A semiclassical series with a proved remainder for a deep well in hyperbolic space

(a) A particle in four-dimensional hyperbolic space of curvature −1 has H = −∇² + V with V = g²F² and F = (cosh²r + 2 sech²r) tanh r (ħ²/2m = 1), where r is the distance from a fixed point. E₀ is its lowest energy. Enclose E₀ for every g > 0.
(b) As in (a), with F = (cosh²r + sech²r) tanh r.
(c) As in (a), with F = (2 cosh²r + sech²r) tanh r.

Bounds are rounded outwards (lower ones down, upper ones up). Percentage gaps come from the rounded numbers as printed.

(a) The ground state has no node, so work among radial states. Here ∇²ψ = ψ″ + 3ψ′ coth r, with weight sinh³r. Put y = sech²r ∈ (0, 1], so that y′ = −2y tanh r, tanh²r = 1 − y.

If exp(−∫W) decays, E₀ lies between the extremes of the local energy U = V + div W − W², where div W = W′ + 3W coth r. With W = gF + W₁, U = g(div F − 2FW₁) + A, where A = div W₁ − W₁². F grows while the corrections stay bounded, so the decay is assured.

Here div F = 5/y − 1 + 2y + 6y², which is 12 where F = 0. W₁ = −((−5 + 8y + 6y²)/(2(1 + 2y²))) tanh r makes the bracket equal to that everywhere, and A = (5 + 99y + 20y² − 372y³ + 20y⁴ + 12y⁵)/(4(1 + 2y²)²). Now
  (1 + 2y²)²(A + 6) = 29/4 + 99y/4 + 29y² − 93y³ + 29y⁴ + 3y⁵ = (1 − y)[y²(1 − y)(35 + 3y) + 26y² + 32y + 29/4] ≥ 0
  (1 + 2y²)²(5 − A) = 15/4 − 99y/4 + 15y² + 93y³ + 15y⁴ − 3y⁵ = (y − 1/4)²[y²(27/2 − 3y) + 1599y/16 + 8135/256] + (8281/256)(y − 85/364)² ≥ 0
so 12g − 6 ≤ E₀ ≤ 12g + 5.

At three couplings, the last bounds on E₀ and their gap as a share of the energy itself are
g | lower | upper | numerical (uncertified) | gap
2 | 18.0 | 29.0 | 22.1 | 50%
8 | 90.0 | 101.0 | 90.8 | 12%
32 | 378.0 | 389.0 | 378.2 | 2.9%

(b) Here div F = 5/y − 1 + y + 3y², which is 8 where F = 0. W₁ = −((−5 + 4y + 3y²)/(2(1 + y²))) tanh r makes the bracket equal to that everywhere, and A = (5 + 67y + 26y² − 138y³ + 5y⁴ + 3y⁵)/(4(1 + y²)²). Now
  (1 + y²)²(A + 2) = 13/4 + 67y/4 + 21y²/2 − 69y³/2 + 13y⁴/4 + 3y⁵/4 = (1 − y)[y²(1 − y)(19/4 + 3y/4) + 103y²/4 + 20y + 13/4] ≥ 0
  (1 + y²)²(21/4 − A) = 4 − 67y/4 + 4y² + 69y³/2 + 4y⁴ − 3y⁵/4 = (y − 1/3)²[y²(7/2 − 3y/4) + 443y/12 + 2443/108] + (605/108)(y − 17/33)² ≥ 0
so 8g − 2 ≤ E₀ ≤ 8g + 21/4.

At three couplings, the last bounds on E₀ and their gap as a share of the energy itself are
g | lower | upper | numerical (uncertified) | gap
2 | 14.0 | 21.3 | 18.3 | 40%
8 | 62.0 | 69.3 | 63.6 | 11%
32 | 254.0 | 261.3 | 254.4 | 2.9%

(c) Here div F = 10/y − 2 + y + 3y², which is 12 where F = 0. W₁ = −((−10 + 4y + 3y²)/(2(2 + y²))) tanh r makes the bracket equal to that everywhere, and A = (20 + 204y + 68y² − 228y³ + 5y⁴ + 3y⁵)/(4(2 + y²)²). Now
  (2 + y²)²(A − 5/4) = 51y + 12y² − 57y³ + 3y⁵/4 = y(1 − y)[y(1 − y)(3/2 + 3y/4) + 219y/4 + 177/4] + 27y/4 ≥ 0
  (2 + y²)²(28/5 − A) = 87/5 − 51y + 27y²/5 + 57y³ + 87y⁴/20 − 3y⁵/4 = (y − 1/2)²[y²(18/5 − 3y/4) + 4863y/80 + 5223/80] + (69/64 − 291y/320) ≥ 0
so 12g + 5/4 ≤ E₀ ≤ 12g + 28/5.

At three couplings, the last bounds on E₀ and their gap as a share of the energy itself are
g | lower | upper | numerical (uncertified) | gap
1 | 13.2 | 17.6 | 16.6 | 27%
4 | 49.2 | 53.6 | 51.4 | 8.6%
16 | 193.2 | 197.6 | 194.4 | 2.3%